Ground state of 30 particles with the image-screened repulsion 1/r − 1/√(r² + 1) in a 2D harmonic trap

30 identical classical particles move in 2 dimensions, each with the energy U = ρ²/2 at distance ρ from the centre. Each of the 435 pairs adds v = 1/r − 1/√(r² + 1), with r the straight-line distance. Enclose the lowest energy E₀ over all configurations.

Bounds are rounded outwards (lower ones down, upper ones up). Gaps come from the printed bounds, and shares of the gap are rounded so that they add up.

The tangent in r² at r = 2.03 gives v ≥ 0.1192 − 0.016623r² (rounded outwards). As Σ_pairs r² ≤ 30 Σρ², each particle is left with U − 0.49869ρ² ≥ 0, and E₀ ≥ 51.8. A regular 30-gon at ρ = 2.05 has the distances 0.429, 0.852, 1.267, 1.668, 2.05, 2.41, 2.743, 3.047, 3.317, 3.551, 3.746, 3.899, 4.01, 4.078, 4.1. Unrounded, they give v = 1.414, 0.4121, 0.1697, 0.08538, 0.04938, 0.03169, 0.02204, 0.01637, 0.01283, 0.01055, 0.009035, 0.008039, 0.007408, 0.007058, 0.006946, with U = 2.10125, so E₀ ≤ 130.9.

The best of 600 numerical descents (5 mirror lines), with its particles grouped by ρ, and with distances and energies from the unrounded positions:
particles | ρ | azimuths φ (°) | nearest r | ΣU | Σv within
5 | 0.624 | 24 96 168 240 312 | 0.733 | 0.9732 | 3.7763
10 | 1.31 to 1.44 | 24 60 96 132 168 204 240 276 312 348 | 0.82 to 0.86 | 9.4981 | 5.7366
15 | 2.18 to 2.32 | 0 24 48 72 96 120 144 168 192 216 240 264 288 312 336 | 0.88 to 0.91 | 37.2755 | 7.0109
Pairs between rows add 9.1665 (1 with 2), 3.4129 (1 with 3), 12.3432 (2 with 3). The total, verified and rounded up, gives E₀ ≤ 89.194.

Let K(x, x′) = Σ_m K_m(ρ, ρ′) cos m(φ − φ′). If each K_m is a positive semidefinite form in a few functions of ρ, then Σ_ij K, with i = j included, is a sum of squares. Subtracting it and sharing the one-body terms among the pairs gives E₀ ≥ 435 min [v − 2K(x, x′) + W(x) + W(x′)] with W = [U − K(x, x)]/29. With functions adapted to the trial configuration above, a semidefinite program picks K at sampled positions, and the minimum is then bounded rigorously on small cells, and far out by the growth of U. Its dual, the relaxed optimum, is a pair distribution that no configuration need have. The table gives its (uncertified) particle count and mean ρ in zones cut midway between the rows above. Gaps are relative to 30a|v′(a)| = 24.7, with a = 0.870 the median nearest distance.
functions for m = 0, 1, … | relaxed optimum | lower bound | gap | seconds
4 2 2 1 1 1 | 4.94 at 0.44, 19.02 at 1.51, 6.04 at 2.27 | 73.7 | 63% | 6.3
5 3 3 2 2 2 1 1 | 8.09 at 0.77, 3.99 at 1.31, 17.92 at 2.04 | 82.43 | 27% | 4.7
7 5 5 4 3 3 3 2 2 1 1 1 | 5.32 at 0.67, 11.02 at 1.4, 13.66 at 2.22 | 87.78 | 5.7% | 7.7
9 7 7 6 6 5 5 4 4 3 3 3 2 2 2 1 1 1 | 6.31 at 0.68, 9.98 at 1.47, 13.71 at 2.26 | 88.930 | 1.1% | 18
11 9 9 8 8 8 7 7 6 6 5 5 4 4 4 3 3 3 2 2 2 1 1 1 | 5.71 at 0.65, 10.48 at 1.44, 13.81 at 2.26 | 89.011 | 0.74% | 55

A harmonic costs nothing on a thin ring where its own sum vanishes. On the trial's largest row, the unrounded angles give Σ_ij cos m(φ − φ′) = 0, 0, 0, 0, 0.004, 0, 0, 0, 0, 0.01, 0, 0, 0, 0 for m = 1 to 14. Of the best kernel's gap of 0.183 (with shares from unrounded values), 15% is the trial's Σ_ij K, led by m = 0 (12%). Passing from sampled positions to whole cells loses 51%, and the rest is pairs above the minimum.

The number n of particles with ρ < 1.8125 is 15 in the trial and 16.19 in the best kernel's relaxed optimum. Once n is fixed, pairs with two, one or no particles there can have separate minima. For n = 15 a new kernel gives 105 × 0.203545 + 225 × 0.20484 + 105 × 0.205687 ≥ 89.058. One more kernel is made for n = 0 to 14 together and one for n = 16 to 30 together (131 s in all), and each n takes the best bound from any kernel, the earlier ones included:
n | E, at least
0 to 12 | 89.202
13 | 89.150
14 | 89.097
15 | 89.058
16 | 89.039
17 | 89.037
18 | 89.034
19 | 89.032
20 | 89.030
21 | 89.028
22 | 89.026
23 | 89.024
24 | 89.022
25 | 89.020
26 | 89.018
27 | 89.017
28 | 89.015
29 | 89.014
30 | 89.012
Bounds above 89.194 rule out all but n = 13 to 30 for a ground state. In all, 89.012 ≤ E₀ ≤ 89.194, a gap of 0.74% against the tangent's 151%.